Raising a lower bound with many small moment matrices: 4 electrons in 3 orbitals of carbon disulfide with its S1–C and C–S3 bonds stretched to 2.00 Å

Carbon disulfide (CS₂, SMILES S=C=S, with its heavy atoms numbered from the left), with its S1–C and C–S3 bonds stretched from 1.55 to 2.00 Å. We keep 4 electrons in 3 localized RHF/6-31G* orbitals, and freeze the other 34. Filled in the mean field: 1 = π(S1–C), 2 = π(C–S3). Empty: 3 = π*(S1–C–S3).

Let a_p and b_p remove an up and a down electron from orbital p, and E_pq = a_p†a_q + b_p†b_q. Then H = Σ h_pq E_pq + ½ Σ (pq|rs) (E_pq E_rs − δ_qr E_ps) is defined by these rounded integrals, with h_pq = h_qp and (pq|rs) = (qp|rs) = (rs|pq). Any others are set to zero. That can drop small repulsion integrals, apart from their mean field, which we add to h. With that and the rounding, this H is only a model of the active space. Energies are in millihartree.
h11 = −1145, h22 = −1145, h33 = −1040, h12 = −31, h13 = 24, h23 = 24
(11|11) = 417, (11|22) = 160, (11|33) = 289, (22|22) = 417, (22|33) = 289, (33|33) = 471
(12|12) = 6, (13|13) = 62, (23|23) = 62
(11|13) = 56, (11|23) = −48, (22|13) = −48, (22|23) = 56, (33|12) = 30, (33|13) = −78, (33|23) = −78
(12|13) = −15, (12|23) = −15, (13|23) = 17

E₀ is the lowest energy of this finite-basis H for N↑ = 2 up and N↓ = 2 down electrons. Write u_p = a_p†a_p and d_p = b_p†b_p for the occupations. ⟨H⟩ is linear in the moments, the expectation values of normal-ordered products, which make up the reduced density matrices (RDMs). As H is real, we can take the state to be real, so that a product and its adjoint have the same moment. We also average every state over exchanging up and down, so that ⟨d1⟩ = ⟨u1⟩ and so on. Minimizing ⟨H⟩ over all values of the moments that meet a chosen set of necessary conditions is a semidefinite program, and gives a lower bound (the variational 2-RDM method, or bootstrap).

The N-representability conditions that we impose are:
- Sum rules: ⟨(N↑ − 2)X⟩ = ⟨(N↓ − 2)X⟩ = 0, where X is 1, a_p†a_q or b_p†b_q.
- Box bounds: a product of occupations has a moment between 0 and 1, and any other moment is within ±0.5.
- ⟨A†A⟩ ≥ 0 for each single operator A that is a product of one or two creators or annihilators.
- The square O†O has ⟨O†O⟩ ≥ 0 for every real combination O of the operators in a chosen basis, so that their moment matrix ⟨A†B⟩ is positive semidefinite. It has a block for each way of changing N↑ and N↓, up to exchanging them: a†a (with b†b and 1), a†b, aa, ba, a†a†, a†b†, a and a†. Complete blocks give the P (pair), Q (hole pair) and G (particle–hole) conditions. With only two holes, Q alone would already be exact.

This H is small enough to diagonalize, so we do that first. To make a trial state, we take the main kets of the exact lowest state, and optimize and round their amplitudes. This trial state, which we don't normalize, gives an upper bound. In its kets, pq creates the singlet pair a_p†b_q† + a_q†b_p†, and pp creates a_p†b_p†.
ψ = 500|11 22⟩ − 53|11 33⟩ − 53|22 33⟩ + 24|12 33⟩ − 22|11 23⟩ − 22|13 22⟩
Its energy is U ≈ −3132.719, and its correlation energy, counted from its first ket, is 14.7. The orbitals hold 1.97, 1.97 and 0.06 electrons. By the gap we mean U minus the lower bound, and by a gain or loss a rise or fall of the lower bound. We also solve with complete blocks beforehand, and use that bound and E₀ to judge our progress and decide when to stop.

We start with an empty basis. The bound is then −4390.

Small matrices are cheaper than large ones, so instead of enlarging that basis we now choose small sets of operators of one type, and require each set's own moment matrix to be positive semidefinite. Sets may overlap. A step can start a new set, extend one, or merge two, and its cost is the number of new entries below the diagonal. At each step we look for moves that would rule out the current minimizer, and shortlist them by cheap estimates that use ψ. We try each candidate by solving again, and keep the one that gains most for its cost. Those that we show or work through are picked afterwards: the best of each sort of move, and a random sample of the others. Choices are made before rounding, and ties or very near ties are broken arbitrarily. Gains, losses and computed bounds follow from the rounded gaps, so a very small gain or loss shows as zero. Moments, matrix entries, weights and other diagnostics are each rounded from unrounded values, so they can disagree in the last digits, or show as zero when small. Numbers are computed in floating point unless they are called proved. Proved bounds are rounded outwards, and the windows between them come from the printed numbers, as do percentages. By the minimizer we mean the optimal moments, taken near their analytic centre if they aren't unique.

Steps 1 to 12, showing only what we keep:
step | gap | choice | cost | gain
1 | 1257 | start {a1†b1, a1†b3} | 1 | 311
2 | 946 | start {a2†b2†, a2†b3†} | 1 | 311
3 | 635 | start {a1†a3, b1†b3} | 1 | 62
4 | 573 | start {a2†a3, b2†b3} | 1 | 62
5 | 511 | start {a1†b3, a3†b3} | 1 | 60
6 | 451 | start {a1†b2†, a1†b3†} | 1 | 54
7 | 397 | start {a1†b3†, a2†b3†} | 1 | 49
8 | 348 | start {a1†b1†, a2†b3†} | 1 | 30
9 | 318 | start {a1†b1†, a3†b3†} | 1 | 54
10 | 263.9 | start {a1†b3†, a3†b2†} | 1 | 28.2
11 | 235.7 | start {a2†b2†, a3†b3†} | 1 | 47.4
12 | 188.3 | merge {a1†b2†, a1†b3†} and {a1†b3†, a2†b3†} | 1 | 26.7

The dual solution is a certificate: it writes ⟨H⟩ as the bound plus nonnegative terms, such as weighted squares. A term's slack is its value in ψ, so the slacks add up to the gap and show where the bound, or ψ, falls short. In a tight certificate, an operator's square can therefore have a large weight only if the operator nearly annihilates ψ. A certificate's split into squares isn't unique, so squares that we quote in different places can come from different splits.

Step 13. The gap is 161.6. We try 22 candidates, and show 8.
Slack in each block or other part of the certificate, leaving out any that rounds to zero: box bounds 131, a†a 4, a†b 3, a†b† 24.
Terms with most slack, taking at most one from each block: 68(0.5 + ⟨a1†b2†b3a3⟩) has 31; 60(0.5 − ⟨a1†b3†b2a2⟩) has 30.
The off-diagonal moments that lower the minimizer's energy most, relative to ψ, are ⟨d2a1†a3⟩ = 0.48 (−0.04 in ψ; coefficient −192 in ⟨H⟩, counting every term with this moment), ⟨d1a2†a3⟩ = 0.44 (−0.04 in ψ; coefficient −192 in ⟨H⟩) and ⟨u1a2†a3⟩ = 0.5 (−0.04 in ψ; coefficient −132 in ⟨H⟩).
The minimizer has ⟨d3a1†a2⟩ = −0.5 (−0.01 in ψ; coefficient 120 in ⟨H⟩), ⟨u3⟩ = 0.39, ⟨u1d3⟩ = 0.30 and ⟨u2d3⟩ = 0.30. For O = a1†b3 − a2†b3,
⟨O†O⟩ = [⟨u3⟩ − ⟨u1d3⟩] + [⟨u3⟩ − ⟨u2d3⟩] + 2⟨d3a1†a2⟩ = 0.09 + 0.09 − 1.00 = −0.82, against 0.007 in ψ.
candidate | a violated O | ⟨O†O⟩ | in ψ | cost | gain
merge {a1†b1†, a3†b3†} and {a2†b2†, a3†b3†} | a1†b1† + a2†b2† | −0.91 | 0.043 | 1 | 6.6
add a2†b3 to {a1†b1, a1†b3} | a1†b3 − a2†b3 | −0.82 | 0.007 | 2 | 51.0
start {a1†a2, b1†b3} | a1†a2 − b1†b3 | −0.63 | 0.034 | 1 | 14.8
start {a1†a2, b2†b3} | a1†a2 − b2†b3 | −0.61 | 0.039 | 1 | 16.1
start {a1†b3, a2†b3} | a1†b3 − a2†b3 | −0.82 | 0.007 | 1 | 19.1
start {a1†b2†, a3†b3†} | a1†b2† + 0.7 a3†b3† | −0.46 | 0.41 | 1 | 23.5
start {a1†b3†, a2†b2†} | a1†b3† − a2†b2† | −0.85 | 0.022 | 1 | 25.6
start {a2†b2†, a3†b1†} | a2†b2† − a3†b1† | −0.85 | 0.022 | 1 | 25.6
We start {a1†b3†, a2†b2†}.

Step 14. The gap is 136.0. We try 21 candidates, and show 8.
The minimizer has ⟨a1†b2†b1a3⟩ = 0.5 (0.00 in ψ; coefficient −60 in ⟨H⟩), ⟨u1d2⟩ = 0.63 (0.97 in ψ), ⟨u3⟩ = 0.42 (0.03 in ψ), ⟨u1⟩ = 0.80, ⟨u2⟩ = 0.78 and ⟨u1d3⟩ = 0.33. For O = a1†b2† − 0.9 a3†b1†,
⟨O†O⟩ = [1 − ⟨u1⟩ − ⟨u2⟩ + ⟨u1d2⟩] + 0.81[1 − ⟨u1⟩ − ⟨u3⟩ + ⟨u1d3⟩] − 1.8⟨a1†b2†b1a3⟩ = 0.05 + 0.09 − 0.90 = −0.76, against 0.007 in ψ.
candidate | a violated O | ⟨O†O⟩ | in ψ | cost | gain
merge {a1†b1†, a3†b3†} and {a2†b2†, a3†b3†} | a1†b1† + a2†b2† | −0.90 | 0.043 | 1 | 6.6
add b1†b2 to {a1†a3, b1†b3} | a1†a3 − b1†b2 | −0.59 | 0.034 | 2 | 27.1
add a3†b2 to {a1†b1, a1†b3} | a1†b3 − a3†b2 − 0.9 a1†b1 | −1.4 | 0.89 | 2 | 60.5
add a2†b1† to {a1†b3†, a3†b2†} | a2†b1† − 0.9 a1†b3† | −0.76 | 0.007 | 2 | 33.4
start {a1†b2†, a2†b1†} | a1†b2† + a2†b1† | −0.91 | 0.009 | 1 | 5.4
start {a1†b2†, a3†b1†} | a1†b2† − 0.9 a3†b1† | −0.76 | 0.007 | 1 | 24.6
start {a1†b2†, a3†b3†} | a1†b2† + 0.7 a3†b3† | −0.48 | 0.41 | 1 | 24.0
start {a1†b3†, a2†b1†} | a2†b1† − 0.9 a1†b3† | −0.76 | 0.007 | 1 | 24.6
We add a3†b2 to {a1†b1, a1†b3}.

Step 15. The gap is 75.5. We try 19 candidates, and show 9.
Terms with most slack: 48(0.5 + ⟨d3a1†a2⟩) has 24; the square of a2†b2† + 0.41 a3†b3† with weight 153 has 13.
candidate | a violated O | ⟨O†O⟩ | in ψ | cost | gain
merge {a1†b1†, a3†b3†} and {a2†b2†, a3†b3†} | a1†b1† + a2†b2† | −0.92 | 0.043 | 1 | 6.5
add a2†b3 to {a1†b3, a3†b3} | a1†b3 − a2†b3 | −0.82 | 0.007 | 2 | 19.1
add a2†b2† to {a1†b1†, a3†b3†} | a1†b1† + a2†b2† | −0.92 | 0.043 | 2 | 6.5
add a3†b1† to {a1†b3†, a3†b2†} | a1†b3† + a3†b1† + 0.8 a3†b2† | −0.49 | 0.015 | 2 | 16.8
add a1†b1† to {a1†b3†, a2†b2†} | a1†b1† + a2†b2† | −0.92 | 0.043 | 2 | 7.9
start {a2†a1, b1†b2, d3} | a2†a1 + 0.9 b1†b2 + 0.8 d3 | −1.6 | 0.03 | 3 | 15.0
start {a2†a1, b2†b1, d3} | a2†a1 + 0.9 b2†b1 + 0.8 d3 | −1.6 | 0.02 | 3 | 15.0
start {a1†b2, a2†b1} | a1†b2 − a2†b1 | −0.66 | 0.047 | 1 | 4.0
start {a1†b3, a2†b3} | a1†b3 − a2†b3 | −0.82 | 0.007 | 1 | 19.1
We start {a1†b3, a2†b3}.

Step 16. The gap is 56.4. We try 19 candidates, and show 7.
The minimizer has ⟨u3⟩ = 0.49 (0.03 in ψ), ⟨a1†b3†b1a3⟩ = −0.26 (0.00 in ψ; coefficient 124 in ⟨H⟩), ⟨u1⟩ = 0.74 and ⟨u1d3⟩ = 0.39. For O = a1†b3† + a3†b1†,
⟨O†O⟩ = 2[1 − ⟨u1⟩ − ⟨u3⟩ + ⟨u1d3⟩] + 2⟨a1†b3†b1a3⟩ = 0.32 − 0.52 = −0.20, against 0.007 in ψ.
candidate | a violated O | ⟨O†O⟩ | in ψ | cost | gain
merge {a1†b3†, a3†b2†} and {a1†b2†, a1†b3†, a2†b3†} | a2†b3† + 0.9 a3†b2† − 0.4 a1†b2† | −0.28 | 0.010 | 2 | 20.7
add a2†b3† to {a1†b3†, a3†b2†} | a2†b3† + a3†b2† | −0.26 | 0.007 | 2 | 20.3
add a3†b1† to {a1†b3†, a2†b2†} | a1†b3† + a3†b1† | −0.20 | 0.007 | 2 | 14.0
start {a2†a1, b1†b2, b2†b1} | a2†a1 + 0.7 b1†b2 + 0.7 b2†b1 | −0.92 | 0.048 | 3 | 7.7
start {a1†b1, a2†b2} | a1†b1 − a2†b2 | −0.59 | 0.013 | 1 | 3.5
start {a1†b2, a2†b1} | a1†b2 − a2†b1 | −0.66 | 0.047 | 1 | 4.0
start {a1†b1†, a2†b2†} | a1†b1† + a2†b2† | −0.92 | 0.043 | 1 | 5.6
We merge {a1†b3†, a3†b2†} and {a1†b2†, a1†b3†, a2†b3†}.

Step 17. The gap is 35.7. We try 18 candidates, and show 9.
Slack by part: box bounds 16.5, a†a 2.1, a†b 3.8, a†b† 13.3.
Terms with most slack: the square of a1†b1† + 0.28 a3†b3† with weight 225 has 6; 12(0.5 + ⟨a1†b1†b2a2⟩) has 6; 12(0.5 + ⟨a1†b2†b1a2⟩) has 6.
The minimizer has ⟨a1†b1†b2a2⟩ = −0.5 (0.01 in ψ; coefficient 12 in ⟨H⟩), ⟨u1⟩ = 0.89, ⟨u2⟩ = 0.91, ⟨u1d1⟩ = 0.84 and ⟨u2d2⟩ = 0.85. For O = a1†b1† + a2†b2†,
⟨O†O⟩ = [1 − 2⟨u1⟩ + ⟨u1d1⟩] + [1 − 2⟨u2⟩ + ⟨u2d2⟩] + 2⟨a1†b1†b2a2⟩ = 0.06 + 0.03 − 1.00 = −0.91, against 0.043 in ψ.
candidate | a violated O | ⟨O†O⟩ | in ψ | cost | gain
merge {a1†b1†, a3†b3†} and {a2†b2†, a3†b3†} | a1†b1† + a2†b2† | −0.91 | 0.043 | 1 | 6.5
add a2†b2† to {a1†b1†, a2†b3†} | a1†b1† + a2†b2† | −0.91 | 0.043 | 2 | 5.5
add a2†b2† to {a1†b1†, a3†b3†} | a1†b1† + a2†b2† | −0.91 | 0.043 | 2 | 6.5
add a1†b1† to {a2†b2†, a3†b3†} | a1†b1† + a2†b2† | −0.91 | 0.043 | 2 | 6.5
add a1†b1† to {a1†b3†, a2†b2†} | a1†b1† + a2†b2† | −0.91 | 0.043 | 2 | 6.2
start {a2†a1, b1†b2} | a2†a1 + b1†b2 | −0.80 | 0.052 | 1 | 4.8
start {a1†b2, a2†b1} | a1†b2 − a2†b1 | −0.83 | 0.047 | 1 | 5.0
start {a1†b1†, a2†b2†} | a1†b1† + a2†b2† | −0.91 | 0.043 | 1 | 5.5
start {a1†b2†, a2†b1†} | a1†b2† + a2†b1† | −1.0 | 0.01 | 1 | 5.9
We merge {a1†b1†, a3†b3†} and {a2†b2†, a3†b3†}.

Step 18. The gap is 29.18. We try 18 candidates, and show 5.
candidate | a violated O | ⟨O†O⟩ | in ψ | cost | gain
merge {a2†b2†, a2†b3†} and {a1†b1†, a2†b3†} | a2†b2† − 0.9 a1†b1† + 0.9 a2†b3† | −0.11 | 0.001 | 1 | 4.71
add u3 to {a1†a3, b1†b3} | b1†b3 + 0.9 a1†a3 − 0.4 u3 | −0.028 | 0.030 | 2 | 1.80
add a3†b1† to {a1†b3†, a2†b2†} | a1†b3† + a3†b1† | −0.13 | 0.007 | 2 | 7.59
start {a2†a1, b2†b1, b3†b1} | b2†b1 + 0.8 a2†a1 + 0.4 b3†b1 | −1.0 | 0.21 | 3 | 6.40
start {a1†b3†, a3†b1†} | a1†b3† + a3†b1† | −0.13 | 0.007 | 1 | 5.98
We start {a1†b3†, a3†b1†}.

Step 19. The gap is 23.20. We try 18 candidates, and show 7.
Terms with most slack: 12(0.5 + ⟨a1†b2†b1a2⟩) has 6; the square of a2†b2† + 0.96 a1†b1† + 0.38 a3†b3† with weight 168 has 5.
The minimizer has ⟨a1†b2†b1a2⟩ = −0.5 (0.00 in ψ; coefficient 12 in ⟨H⟩), ⟨u1⟩ = 0.92, ⟨u2⟩ = 0.92, ⟨u1d1⟩ = 0.87 and ⟨u2d2⟩ = 0.87. For O = a1†b1 − a2†b2,
⟨O†O⟩ = [⟨u1⟩ − ⟨u1d1⟩] + [⟨u2⟩ − ⟨u2d2⟩] + 2⟨a1†b2†b1a2⟩ = 0.05 + 0.05 − 1.00 = −0.90, against 0.013 in ψ.
candidate | a violated O | ⟨O†O⟩ | in ψ | cost | gain
merge {a2†b2†, a2†b3†} and {a1†b1†, a2†b3†} | a1†b1† − a2†b2† − 0.9 a2†b3† | −0.090 | 0.0015 | 1 | 3.30
add a2†b2 to {a1†b1, a1†b3, a3†b2} | a1†b1 − a2†b2 | −0.90 | 0.013 | 3 | 6.99
add a2†b2† to {a1†b1†, a2†b3†} | a1†b1† − a2†b2† − 0.9 a2†b3† | −0.090 | 0.0015 | 2 | 3.30
add a1†b1† to {a1†b3†, a2†b2†} | a1†b1† − a2†b2† + 0.9 a1†b3† | −0.093 | 0.0015 | 2 | 2.69
start {a1†a2, a3†a2, b1†b2} | a1†a2 + 0.8 b1†b2 + 0.4 a3†a2 | −0.93 | 0.21 | 3 | 6.35
start {a2†a1, b2†b1, b3†b1} | b2†b1 + 0.8 a2†a1 + 0.3 b3†b1 | −0.86 | 0.14 | 3 | 6.25
start {a1†b2†, a2†b1†} | a1†b2† + a2†b1† | −1.0 | 0.01 | 1 | 5.89
We start {a1†b2†, a2†b1†}.

Step 20. The gap is 17.31. We try 26 candidates, and show 9.
The minimizer has ⟨d2a2†a3⟩ = 0.46 (−0.04 in ψ; coefficient 224 in ⟨H⟩), ⟨u2⟩ = 0.92, ⟨u2d2⟩ = 0.87 and ⟨u2d3⟩ = 0.12. For O = a2†b2 + 0.5 a3†b2,
⟨O†O⟩ = [⟨u2⟩ − ⟨u2d2⟩] + 0.25[⟨u2⟩ − ⟨u2d3⟩] − ⟨d2a2†a3⟩ = 0.05 + 0.20 − 0.46 = −0.21, against 0.29 in ψ.
candidate | a violated O | ⟨O†O⟩ | in ψ | cost | gain
merge {a2†b2†, a2†b3†} and {a1†b1†, a2†b3†} | a1†b1† − a2†b2† − 0.9 a2†b3† | −0.090 | 0.0015 | 1 | 3.32
merge {a1†b3†, a2†b2†} and {a1†b3†, a3†b1†} | a2†b2† − 0.9 a1†b3† − 0.9 a3†b1† | −0.10 | 0.033 | 1 | 1.62
add u2 to {a1†a3, b1†b3} | a1†a3 + b1†b3 − 0.8 u2 | −0.91 | 0.78 | 2 | 1.45
add a1†b1† to {a2†b2†, a2†b3†} | a1†b1† − a2†b2† − 0.9 a2†b3† | −0.090 | 0.0015 | 2 | 3.32
add a1†b1† to {a1†b3†, a2†b2†} | a1†b1† − a2†b2† + 0.9 a1†b3† | −0.093 | 0.0015 | 2 | 2.76
add a3†b3† to {a1†b3†, a3†b1†} | a1†b3† + a3†b1† + 0.8 a3†b3† | −0.94 | 0.76 | 2 | 1.77
start {a2†b2, a3†b2} | a2†b2 + 0.5 a3†b2 | −0.21 | 0.29 | 1 | 1.03
start {a2a1, a3a1, a3a2} | a3a1 − a3a2 − 0.8 a2a1 | −0.91 | 0.79 | 3 | 2.57
start {a2†b3†, a3†b3†} | a2†b3† + 0.5 a3†b3† | −0.21 | 0.29 | 1 | 1.04
We merge {a2†b2†, a2†b3†} and {a1†b1†, a2†b3†}.

Step 21. The gap is 13.99. We try 25 candidates, and show 6.
Slack by part: box bounds 4.3, a†b 3.7, a†b† 6.0.
The minimizer has ⟨a1†b2†b1a3⟩ = 0.16 (0.00 in ψ; coefficient −60 in ⟨H⟩), ⟨u1d2⟩ = 0.87 (0.97 in ψ), ⟨u1⟩ = 0.92, ⟨u2⟩ = 0.94, ⟨u3⟩ = 0.14 and ⟨u1d3⟩ = 0.11. For O = a1†b2† − 0.9 a3†b1†,
⟨O†O⟩ = [1 − ⟨u1⟩ − ⟨u2⟩ + ⟨u1d2⟩] + 0.81[1 − ⟨u1⟩ − ⟨u3⟩ + ⟨u1d3⟩] − 1.8⟨a1†b2†b1a3⟩ = 0.01 + 0.04 − 0.29 = −0.24, against 0.007 in ψ.
candidate | a violated O | ⟨O†O⟩ | in ψ | cost | gain
merge {a1†b1†, a2†b2†, a3†b3†} and {a1†b1†, a2†b2†, a2†b3†} | a2†b3† + 0.5 a3†b3† | −0.24 | 0.29 | 1 | 2.38
add u2 to {a1†a3, b1†b3} | a1†a3 + b1†b3 − 0.8 u2 | −0.93 | 0.78 | 2 | 1.53
add a1†b1† to {a1†b3†, a2†b2†} | a1†b1† − 0.9 a2†b2† + 0.8 a1†b3† | −0.074 | 0.0006 | 2 | 2.26
start {a2†b2, a3†b2} | a2†b2 + 0.5 a3†b2 | −0.23 | 0.29 | 1 | 1.23
start {a1†b2†, a3†b1†} | a1†b2† − 0.9 a3†b1† | −0.24 | 0.007 | 1 | 0.29
start {a2†b3†, a3†b3†} | a2†b3† + 0.5 a3†b3† | −0.24 | 0.29 | 1 | 1.25
We merge {a1†b1†, a2†b2†, a3†b3†} and {a1†b1†, a2†b2†, a2†b3†}.

Step 22. The gap is 11.61. We try 21 candidates, and show 8.
The minimizer has ⟨a1†a3⟩ = 0.5 (−0.04 in ψ; coefficient 96 in ⟨H⟩), ⟨u3⟩ = 0.14 (0.03 in ψ), ⟨u1⟩ = 0.91, ⟨u1d3⟩ = 0.11, ⟨u3d3⟩ = 0.06 and ⟨d3a1†a3⟩ = 0.05. For O = a1†b3† + 0.5 a3†b3†,
⟨O†O⟩ = [1 − ⟨u1⟩ − ⟨u3⟩ + ⟨u1d3⟩] + 0.25[1 − 2⟨u3⟩ + ⟨u3d3⟩] + [⟨d3a1†a3⟩ − ⟨a1†a3⟩] = 0.06 + 0.20 − 0.45 = −0.19, against 0.29 in ψ.
candidate | a violated O | ⟨O†O⟩ | in ψ | cost | gain
merge {a1†b3†, a2†b2†} and {a1†b3†, a3†b1†} | a2†b2† − 0.9 a1†b3† − 0.9 a3†b1† | −0.11 | 0.033 | 1 | 1.59
add u2 to {a1†a3, b1†b3} | a1†a3 + b1†b3 − 0.8 u2 | −0.93 | 0.78 | 2 | 1.52
add a3†b1 to {a1†b3, a3†b3} | a3†b3 − 0.5 a3†b1 | −0.17 | 0.29 | 2 | 2.57
add a1†b1† to {a1†b3†, a2†b2†} | a1†b1† − 0.9 a2†b2† + 0.8 a1†b3† | −0.077 | 0.0006 | 2 | 2.29
start {a1†b2, a3†b2} | a1†b2 + 0.5 a3†b2 | −0.20 | 0.29 | 1 | 0.87
start {a1†b2†, a3†b1†} | a1†b2† − 0.9 a3†b1† | −0.28 | 0.007 | 1 | 0.33
start {a1†b3†, a3†b3†} | a1†b3† + 0.5 a3†b3† | −0.19 | 0.29 | 1 | 0.85
start {a3†b1†, a3†b3†} | a3†b1† + 0.5 a3†b3† | −0.20 | 0.29 | 1 | 0.85
We merge {a1†b3†, a2†b2†} and {a1†b3†, a3†b1†}.

Step 23. The gap is 10.02. We try 22 candidates, and show 8.
Terms with most slack: the square of a1†b3 − 0.88 a1†b1 − 0.11 a3†b2 with weight 304 has 3.2; the square of a1†b1† − 0.62 a2†b3† + 0.27 a3†b3† + 0.14 a2†b2† with weight 173 has 2.6.
candidate | a violated O | ⟨O†O⟩ | in ψ | cost | gain
add the constant to {a1†a3, b1†b3} | a1†a3 + b1†b3 − 0.7 | −0.85 | 0.62 | 2 | 1.52
add u1 to {a1†a3, b1†b3} | a1†a3 + b1†b3 − 0.7 u1 | −0.85 | 0.62 | 2 | 1.49
add u2 to {a1†a3, b1†b3} | a1†a3 + b1†b3 − 0.8 u2 | −0.92 | 0.78 | 2 | 1.51
start {u2, b1†b3} | b1†b3 − 0.4 u2 | −0.19 | 0.20 | 1 | 1.06
start {d1, b1†b3} | b1†b3 − 0.4 d1 | −0.20 | 0.20 | 1 | 1.12
start {a1†b3†, a3†b3†} | a1†b3† + 0.4 a3†b3† | −0.22 | 0.19 | 1 | 1.26
start {a3†b1†, a3†b3†} | a3†b1† + 0.4 a3†b3† | −0.22 | 0.19 | 1 | 1.26
start {a1†, a3†} | a1† + 0.5 a3† | −0.23 | 0.29 | 1 | 1.14
We start {a1†b3†, a3†b3†}.

Step 24. The gap is 8.76. We try 26 candidates, and show 6.
The minimizer has ⟨a1†b2†b1a3⟩ = 0.071 (0.00 in ψ; coefficient −60 in ⟨H⟩), ⟨u1d2⟩ = 0.899 (0.97 in ψ), ⟨u3⟩ = 0.11 (0.03 in ψ), ⟨u1⟩ = 0.940, ⟨u2⟩ = 0.951 and ⟨u1d3⟩ = 0.08. For O = a2†b1† − 0.8 a1†b3†,
⟨O†O⟩ = [1 − ⟨u1⟩ − ⟨u2⟩ + ⟨u1d2⟩] + 0.64[1 − ⟨u1⟩ − ⟨u3⟩ + ⟨u1d3⟩] − 1.6⟨a1†b2†b1a3⟩ = 0.008 + 0.019 − 0.114 = −0.087, against 0.0067 in ψ.
candidate | a violated O | ⟨O†O⟩ | in ψ | cost | gain
merge {a1†b1†, a2†b2†, a2†b3†, a3†b3†} and {a1†b3†, a3†b3†} | a1†b1† + a1†b3† + 0.3 a3†b3† | −0.10 | 0.055 | 3 | 1.65
add a1†b2† to {a1†b1†, a2†b2†, a2†b3†, a3†b3†} | a2†b3† − 0.9 a1†b2† − 0.2 a3†b3† | −0.029 | 0.012 | 4 | 2.02
add a1†b3† to {a1†b1†, a2†b2†, a2†b3†, a3†b3†} | a1†b1† + a1†b3† + 0.3 a3†b3† | −0.10 | 0.055 | 4 | 1.65
add a1†b1† to {a1†b3†, a3†b3†} | a1†b1† + a1†b3† + 0.3 a3†b3† | −0.10 | 0.055 | 2 | 1.04
add a2†b1† to {a1†b3†, a3†b3†} | a2†b1† − 0.8 a1†b3† | −0.087 | 0.0067 | 2 | 0.15
start {a1†b2†, a3†b1†} | a1†b2† − 0.8 a3†b1† | −0.086 | 0.0067 | 1 | 0.07
We merge {a1†b1†, a2†b2†, a2†b3†, a3†b3†} and {a1†b3†, a3†b3†}.

Step 25. The gap is 7.11. We try 19 candidates, and show 7.
Slack by part: a†b 3.8, a†b† 3.3.
Terms with most slack: the square of a1†b3 − 0.88 a1†b1 − 0.14 a3†b2 with weight 239 has 3.6; the square of a1†b1† − 0.65 a2†b3† + 0.23 a3†b3† + 0.08 a2†b2† + … with weight 199 has 1.5; the square of a1†b2† − 0.57 a2†b3† − 0.33 a3†b2† − 0.07 a1†b3† with weight 156 has 1.2.
The minimizer has ⟨d2a1†a3⟩ = 0.00 (−0.04 in ψ; coefficient −192 in ⟨H⟩) and ⟨u1d3⟩ = 0.036 (0.017 in ψ). For A = a1†b3, B = a2†b3 and C = a2†b1,
⟨A†A⟩ = ⟨u3⟩ − ⟨u1d3⟩ = 0.0178
⟨A†B⟩ = −⟨d3a1†a2⟩ = 0.0189, ⟨B†B⟩ = ⟨u3⟩ − ⟨u2d3⟩ = 0.0202
⟨A†C⟩ = −⟨a1†b1†b3a2⟩ = 0.0161, ⟨B†C⟩ = ⟨a1†a3⟩ − ⟨d2a1†a3⟩ = 0.0037, ⟨C†C⟩ = ⟨u1⟩ − ⟨u1d2⟩ = 0.035
So O = A − 0.8B − 0.4C has ⟨O†O⟩ = −0.0044, against 0.0055 in ψ.
candidate | a violated O | ⟨O†O⟩ | in ψ | cost | gain
merge {a1†b3, a3†b3} and {a1†b3, a2†b3} | a2†b3 − 0.7 a1†b3 + 0.7 a3†b3 | −0.011 | 0.0048 | 1 | 0.40
merge {a1†b2†, a1†b3†, a2†b3†, a3†b2†} and {a1†b1†, a1†b3†, a2†b2†, a2†b3†, a3†b3†} | a1†b2† − 0.6 a2†b3† + 0.3 a3†b3† + 0.2 a1†b1† + 0.2 a2†b2† | −0.046 | 0.032 | 6 | 3.58
add a2†b2 to {a1†b1, a1†b3, a3†b2} | a1†b3 + a2†b2 − 0.3 a3†b2 | −0.037 | 0.056 | 3 | 2.29
add a3†b1 to {a1†b1, a1†b3, a3†b2} | a1†b3 − 0.1 a3†b1 − 0.1 a3†b2 | −0.014 | 0.0026 | 3 | 2.65
add a2†b1 to {a1†b3, a2†b3} | a1†b3 − 0.8 a2†b3 − 0.4 a2†b1 | −0.0044 | 0.0055 | 2 | 0.13
add a2†b2† to {a1†b2†, a1†b3†, a2†b3†, a3†b2†} | a2†b2† + a2†b3† + a3†b2† | −0.050 | 0.0003 | 4 | 1.51
start {a1†b2†, a3†b3†} | a1†b2† + 0.1 a3†b3† | −0.015 | 0.0026 | 1 | 1.33
We start {a1†b2†, a3†b3†}.

Step 26. The gap is 5.78. We try 18 candidates, and show 6.
The minimizer has ⟨a1†b2†b1a3⟩ = 0.087 (0.00 in ψ; coefficient −60 in ⟨H⟩), ⟨u2⟩ = 0.96, ⟨u3⟩ = 0.07, ⟨u1u2⟩ = 0.93 and ⟨u1u3⟩ = 0.04. For O = a1†a3 − b1†b2,
⟨O†O⟩ = [⟨u3⟩ − ⟨u1u3⟩] + [⟨u2⟩ − ⟨u1u2⟩] − 2⟨a1†b2†b1a3⟩ = 0.030 + 0.030 − 0.174 = −0.114, against 0.034 in ψ.
candidate | a violated O | ⟨O†O⟩ | in ψ | cost | gain
merge {a1†b1, a1†b3, a3†b2} and {a1†b3, a2†b3} | a1†b1 + a2†b3 | −0.14 | 0.021 | 2 | 3.34
add b1†b2 to {a1†a3, b1†b3} | a1†a3 − b1†b2 | −0.11 | 0.034 | 2 | 2.16
add a1†b1 to {a1†b3, a2†b3} | a1†b1 + a2†b3 | −0.14 | 0.021 | 2 | 3.20
add a3†b1† to {a1†b2†, a1†b3†, a2†b3†, a3†b2†} | a1†b2† − 0.9 a3†b1† | −0.14 | 0.007 | 4 | 3.34
add a3†b1† to {a1†b2†, a3†b3†} | a1†b2† − 0.9 a3†b1† | −0.14 | 0.007 | 2 | 3.30
start {a1†b2†, a3†b1†} | a1†b2† − 0.9 a3†b1† | −0.14 | 0.007 | 1 | 3.10
We start {a1†b2†, a3†b1†}.

We stop here to keep the program small. We end with 11 sets and 29 entries, for which the bound is −3135.399 and the gap is 2.680:
set | loss if removed
a1†a3, b1†b3 | 0.000
a2†a3, b2†b3 | 0.000
a1†b3, a3†b3 | 0.000
a1†b1, a1†b3, a3†b2 | 0.000
a1†b3, a2†b3 | 23.00
a1†b2†, a1†b3†, a2†b3†, a3†b2† | 126.8
a1†b2†, a2†b1† | 5.96
a1†b3†, a2†b2†, a3†b1† | 4.16
a1†b1†, a1†b3†, a2†b2†, a2†b3†, a3†b3† | 454
a1†b2†, a3†b3† | 4.42
a1†b2†, a3†b1† | 3.10
Merging all the sets of each type would take 52 entries and leave a gap of 0.002.

Completing every block, which gives all of P, Q and G, would leave a gap of 0.002. Adding the T1 and T2 conditions as well, ⟨O†O + OO†⟩ ≥ 0 for every cubic O, would leave 0.002.

For a proof in whole numbers, we take the conditions that we chose, and leave out operators or split blocks wherever that loses little. We then search for whole numbers near their sum-of-squares certificate for 4⟨H⟩, by lattice reduction and simulated annealing. Each Gram matrix Z below is given by its lower triangle. It is positive semidefinite, since in Gaussian elimination every pivot is positive, and so Σ Z_AB ⟨A†B⟩ ≥ 0.

a1†b3: 138
a2†b3: −96 70
Pivots: 138, 3.2

a1†b2†: 740
a3†b2†: 248 379
a2†b3†: −120 248 305
a1†b3†: 248 136 0 124
Pivots: 740, 296, 4.8, 4.8

a1†b2†: 39
a2†b1†: 24 19
Pivots: 39, 4.2

a1†b3†: 274
a3†b1†: 248 257
a2†b2†: 107 103 47
Pivots: 274, 33, 4.1

a2†b2†: 2625
a1†b1†: 24 2604
a2†b3†: 1080 −120 888
a1†b3†: −330 1080 144 758
a3†b3†: 248 248 8 8 62
Pivots: 2625, 2604, 437, 11, 0.05

a1†b2†: 2314
a3†b3†: 136 8
Pivots: 2314, 0.007

a3†b1†: 159
a1†b2†: −120 108
Pivots: 159, 17

Sum rules: (N↑ − 2)(−416 + 616 u1 + 208 a1†a2 − 528 a1†a3 + 616 u2 − 528 a2†a3 + 1200 u3 − 936 d1 − 1264 b1†b3 − 1004 d2 − 1264 b2†b3 + 1814 d3)
Subtract the averages of all these from 4⟨H⟩. For example, these coefficients of 4⟨H⟩ split as follows:
⟨u1a2†a3⟩: −528 = −528 (sum rules)
⟨d1a1†a3⟩: 896 = 2160 (a†b†) − 1264 (sum rules)
⟨d1a2†a3⟩: −768 = 496 (a†b†) − 1264 (sum rules)
⟨d2a1†a3⟩: −768 = 496 (a†b†) − 1264 (sum rules)
⟨a1†b1†b3a3⟩: 496 = 496 (a†b†)
⟨d2a2†a3⟩: 896 = 2160 (a†b†) − 1264 (sum rules)
⟨a2†b2†b3a3⟩: 496 = 496 (a†b†)
Every moment cancels, and the remainder is −12542.
So E₀ ≥ −12542/4. The computed bound was −3135.399, so this shorter proof gives up 0.101.

With the trial state, we have proved −3135.500 ≤ E₀ ≤ −3132.718, a window of 2.782, or 19% of ψ's correlation energy. Our earlier diagonalization gave E₀ ≈ −3132.721, so the lower bound is off by 2.779 and the upper by 0.003.